One electron on the bare nuclei of C₄H₁₀S (SMILES CSC(C)C)

The 15 nuclei of C₄H₁₀S are fixed by this idealized Z-matrix, in bohr and degrees:
C1
S2 C1 3.4
C3 S2 3.45 C1 100
C4 C3 2.9 S2 111 C1 75
C5 C3 2.9 S2 108 C1 −165
H6 C1 2.05 S2 111 C3 55
H7 C1 2.05 S2 109 C3 175
H8 C1 2.05 S2 111 C3 −70
H9 C3 2.05 S2 108 C1 −50
H10 C4 2.05 C3 112 S2 −65
H11 C4 2.05 C3 110 S2 180
H12 C4 2.05 C3 112 S2 60
H13 C5 2.05 C3 110 S2 180
H14 C5 2.05 C3 111 S2 60
H15 C5 2.05 C3 112 S2 −60
One nonrelativistic electron in ℝ³ has H = −½Δ − Σ Zᵢ/rᵢ in atomic units. We enclose the deepest levels of this ion, C₄H₁₀S⁴⁹⁺.

Bounds are rounded outwards (lower ones down, upper ones up). Percentages come from the printed numbers.

Near a nucleus Z, the other 14 attract by Φ + U₁ + U₂ + …, where the multipole Uₗ has the angular mean square (Mₗrˡ)²/(2l+1), so M₁ is the field. Its 1s level should be near e = −Z²/2 − Φ. Distances are shown rounded, but all sums use them unrounded.
S2: Φ = 6/3.4 + 6/3.45 + 6/5.24 + 6/5.15 + 2×1/4.56 + 1/4.51 + 1/4.53 + 1/5.73 + 1/7.06 + 1/5.65 + 1/6.99 + 1/5.50 + 1/5.53 ≈ 7.695, so e ≈ −135.695. The fields, 0.52 from C1, 0.50 from C3, 0.23 from C5, 0.22 from C4 and 10 more, combine to M₁ = 1.08; M₂ = 0.217 and M₃ = 0.077.

Cutting space into disjoint balls and their exterior, with Neumann conditions, lowers every level. For a nucleus alone in a ball of radius d, the slopes of hydrogen's regular s and p solutions at Zd give floors, in units of Z²: S (d = 0.9) has its first two levels above −0.501×256 and −0.127×256; C (d = 0.7) has no level under −0.522×36; H (d = 0.6) has no level under −2.557. In S2's ball the others attract by at most Σ Z/(distance − 0.9) ≈ 6/2.5 + 6/2.55 + 6/4.34 + 6/4.25 + 2×1/3.66 + 1/3.61 + 1/3.63 + 1/4.83 + 1/6.16 + 1/4.75 + 1/6.09 + 1/4.60 + 1/4.63, which rounds up to 9.9. The exterior's potential is harmonic, so it is lowest on some ball's surface. For each ball, here are that attraction, the floors under its first two levels, and the floor under the potential on its surface.
ball | others | first | second | surface
C1, C4 | 12.5 | −31.3 | – | −21.1
S2 | 9.9 | −138.2 | −42.5 | −27.7
C3 | 15.7 | −34.5 | – | −24.3
C5 | 12.2 | −31.0 | – | −20.8
H9 (the worst H) | 14.9 | −17.5 | – | −16.6
So at most one level lies under ρ = −42.5, set by S2's second level, and the ground energy is at least −138.2, against −1250 for the united atom. The balls tried give no ρ a full hartree above the 1s levels of C, so those aren't enclosed.

With that count, Temple's lower bound lies about σ²/(−42.5 − e) under the energy of a trial function with variance σ². A plain 1s has σ² ≈ M₁²/Z² + 9M₂²/2Z⁴ + 45M₃²/Z⁶. The factor 1 + Σ Uₗ(1/(lZ²) + r/((l+1)Z)), over l ≤ L, cancels those multipoles and gains about 9M₁²/4Z⁴ + 15M₂²/2Z⁶ + 525M₃²/8Z⁸.
S2: σ² ≈ 1.08²/256 + 0.217²/14564 + 0.077²/372827 ≈ 0.0046, and with every remainder bounded it is at most 0.0046, costing 0.0046/93.2 = 4.9×10⁻⁵. Polarizing gains 4.0×10⁻⁵ + 2.1×10⁻⁸ + 9.1×10⁻¹¹, and leaves σ² ≤ 3.4×10⁻⁶, 2.8×10⁻⁸, 1.2×10⁻⁸ for L = 1, 2, 3.

Temple's and Ritz's bounds take 0.2 s of interval arithmetic. The table has the level's enclosure without polarization, its widths before rounding as L grows, and the best enclosure.
level | near | L=0 | widths at L=1, 2, 3 | best | width/Φ
1 | S2 | [−135.694680, −135.694630] | 4×10⁻⁸, 3×10⁻¹⁰, 1×10⁻¹⁰ | [−135.694670820, −135.694670819] | 1×10⁻⁸%

To more digits S2's e is in [−135.6946310, −135.6946309], so level 1 lies between 3.98×10⁻⁵ and 4.00×10⁻⁵ below it. The balls' −138.2 was 1.8% too low.